Lehmann's bounds on four ¹Σ⁺ levels of BeLiHe⁷⁺ (line, R = 0.8 bohr)

Two electrons move in the continuum around fixed nuclei: Be, Li and He lie on a line in that order, with spacing R, where R = 0.8. In atomic units Ĥ = h₁ + h₂ + 1/r₁₂, with h = −∇²/2 − 4/r_Be − 3/r_Li − 2/r_He. Energies omit the nuclear repulsion, 6/0.8 + 12/0.8 + 8/1.6 = 27.5. The point group is C∞v, of whose rotations about the z axis only multiples of 45° are used to sort the states. In the sector ¹Σ⁺ (totally symmetric), the levels are E₀ ≤ E₁ ≤ …, with each multiplet counted once. Enclose the lowest few together.

Energy bounds are rounded outwards (lower ones and ρ down, upper ones up), and certified gaps are rounded up. Heights above E₀ and their percentages come from the printed bounds.

The states of h below −1.8 are counted by the eigenvalues above 1 of its Birman–Schwinger kernel. Expanding that in 1950 Sturmians, with a bound on the rest, shows that eigenvalue number 32 is at most 0.977, so there are only 31: 11×σ + 6×π + 3×δ + φ. Gaussian orbitals |i⟩ approximate those, and 4×σ + 2×π more allow for correlation. Bounds on their residuals prove h ≥ Σ eᵢ|i⟩⟨i| − 1.8(1 − P), where P projects on all 39. These are the main ones used below, with their radius about the centre of charge, their mean inverse distance from each kind of centre (which shows where they sit) and their e:

orbital | √⟨r²⟩ | ⟨1/r_Be⟩ | ⟨1/r_Li⟩ | ⟨1/r_He⟩ | e
1σ | 0.634 | 3.33 | 1.89 | 0.78 | −13.564
2σ | 0.671 | 1.99 | 2.67 | 1.30 | −10.604
3σ | 1.10 | 0.93 | 1.48 | 2.24 | −6.746
4σ | 1.4 | 1.13 | 0.90 | 0.67 | −5.074
5σ | 1.6 | 0.99 | 0.96 | 0.65 | −4.308

Without repulsion a configuration has its bare energy, the sum of its e. A state with an electron outside P is only known to lie above −13.564 − 1.8 = −15.364, a ceiling on every bound from these orbitals. Bazley's projection restores part of the repulsion: by Cauchy–Schwarz, 1/r₁₂ is at least the operator that is (Q r₁₂ Q)⁻¹ on a set Q of configurations and 0 elsewhere, so that replacement lowers every level.

Alone in Q, a configuration is lifted by 1/⟨r₁₂⟩, which is less than its true ⟨1/r₁₂⟩, while the others stay at their bare energies. The lowest few are:

sector | configuration | bare | ⟨r₁₂⟩ | bare + 1/⟨r₁₂⟩ | ⟨1/r₁₂⟩
¹Σ⁺ | (1σ)² | −13.564 − 13.564 = −27.128 | 0.6413 | −25.57 | 2.13
¹Σ⁺ | 1σ 2σ | −13.564 − 10.604 = −24.168 | 0.6992 | −22.74 | 2.08
¹Σ⁺ | (2σ)² | −10.604 − 10.604 = −21.208 | 0.8416 | −20.02 | 1.71
¹Σ⁺ | 1σ 3σ | −13.564 − 6.746 = −20.310 | 1.339 | −19.56 | 1.08
¹Σ⁺ | 1σ 4σ | −13.564 − 5.074 = −18.638 | 1.299 | −17.87 | 1.03
¹Σ⁺ | 1σ 5σ | −13.564 − 4.308 = −17.872 | 1.425 | −17.17 | 0.959
¹Σ⁺ | 2σ 3σ | −10.604 − 6.746 = −17.350 | 1.008 | −16.36 | 1.42

That projection supplies a ρ ≤ Eₙ. Take the lowest n Ritz functions ψ of K correlated Gaussians, with upper bounds λ and residuals r = (Ĥ − λ)ψ. If their matrix of (Ĥ − x)(Ĥ − ρ) has k negative eigenvalues, then at least k levels lie between x and ρ, so Eₙ₋ₖ > x. That is Lehmann's bound. Even with half its kinetic energy, h is certified to stay above −24. So with T the electrons' kinetic energy and any s > 0, Ĥ + c ≥ (T + s)/2 for c = 48 + s/2. Dividing the product by Ĥ + c gives a weighted bound, in which (ρ + c)μ takes the place of ‖r‖² when x is near λ, for a certified μ ≥ 2⟨r|(T + s)⁻¹|r⟩. For comparison, "one by one" estimates the gap from applying that to single functions from the top down, each taking as its ρ the better of the result for the level above and Bazley's bound on it.

¹Σ⁺ has 15·16/2 (σ⊗σ) + 8·9/2 (π⊗π) + 3·4/2 (δ⊗δ) + 1·2/2 (φ⊗φ) = 163 configurations. With Q made from the lowest orbitals:

orbitals | size of Q | E₀ ≥ | E₁ ≥ | E₂ ≥ | E₃ ≥ | E₄ ≥
1 | 1 | −25.569 | −24.168 | −21.208 | −20.310 | −18.638
2 | 3 | −25.487 | −22.641 | −20.310 | −19.923 | −18.638
3 | 6 | −25.471 | −22.571 | −19.893 | −19.445 | −18.638
5 | 7 | −25.461 | −22.570 | −19.889 | −19.445 | −18.638
8 | 13 | −25.430 | −22.545 | −19.883 | −19.442 | −17.872
13 | 22 | −25.419 | −22.531 | −19.843 | −19.435 | −17.824
18 | 47 | −25.407 | −22.510 | −19.831 | −19.397 | −17.790
31 | 94 | −25.399 | −22.498 | −19.814 | −19.382 | −17.784
35 | 126 | −25.338 | −22.455 | −19.758 | −19.364 | −17.750
39 | 163 | −25.290 | −22.360 | −19.700 | −19.303 | −17.718

Take n = 4, ρ = −17.718, s = 10 and c = 53. In brackets is each Ritz value's gap to its weighted lower bound, with both rounded outwards:

K | λ₀ | λ₁ | λ₂ | λ₃ | seconds
8 | −24.721 (19.011) | −21.803 (12.840) | −18.877 (8.979) | −18.196 (8.473) | 0.1
16 | −25.045 (2.991) | −22.030 (4.230) | −19.331 (6.874) | −18.954 (5.329) | 0.2
32 | −25.146 (0.283) | −22.156 (0.654) | −19.521 (2.944) | −19.141 (2.371) | 0.6
64 | −25.167 (0.056) | −22.185 (0.124) | −19.565 (0.429) | −19.204 (0.699) | 1.6
128 | −25.1714 (0.0078) | −22.191 (0.018) | −19.574 (0.062) | −19.218 (0.096) | 5.3
256 | −25.17195 (0.00080) | −22.1922 (0.0017) | −19.5754 (0.0067) | −19.2198 (0.0095) | 20

At K = 256, the certified gaps compare with the estimates from the matrix's diagonal alone:

level | ‖r‖²/(ρ − λ) | unweighted gap | μ(ρ + c)/(ρ − λ) | weighted gap | one by one
E₀ | 3.73/7.45395 ≈ 0.50 | 0.53 | 0.000166·35.282/7.45395 ≈ 0.00079 | 0.00080 | 0.0017
E₁ | 3.51/4.4742 ≈ 0.78 | 0.91 | 0.000208·35.282/4.4742 ≈ 0.0016 | 0.0017 | 0.0027
E₂ | 3.85/1.8574 ≈ 2.1 | 2.5 | 0.000346·35.282/1.8574 ≈ 0.0066 | 0.0067 | 0.034
E₃ | 4.30/1.5018 ≈ 2.9 | 2.4 | 0.000401·35.282/1.5018 ≈ 0.0094 | 0.0095 | 0.0094

level | leading configurations (uncertified) | best enclosure | height above E₀
E₀ | (1σ)² 96% | [−25.17275, −25.17195] | —
E₁ | 1σ 2σ 94% | [−22.1939, −22.1922] | [2.97805, 2.98055] (±0.042%)
E₂ | (2σ)² 93% | [−19.5821, −19.5754] | [5.58985, 5.59735] (±0.067%)
E₃ | 1σ 3σ 92% | [−19.2293, −19.2198] | [5.94265, 5.95295] (±0.087%)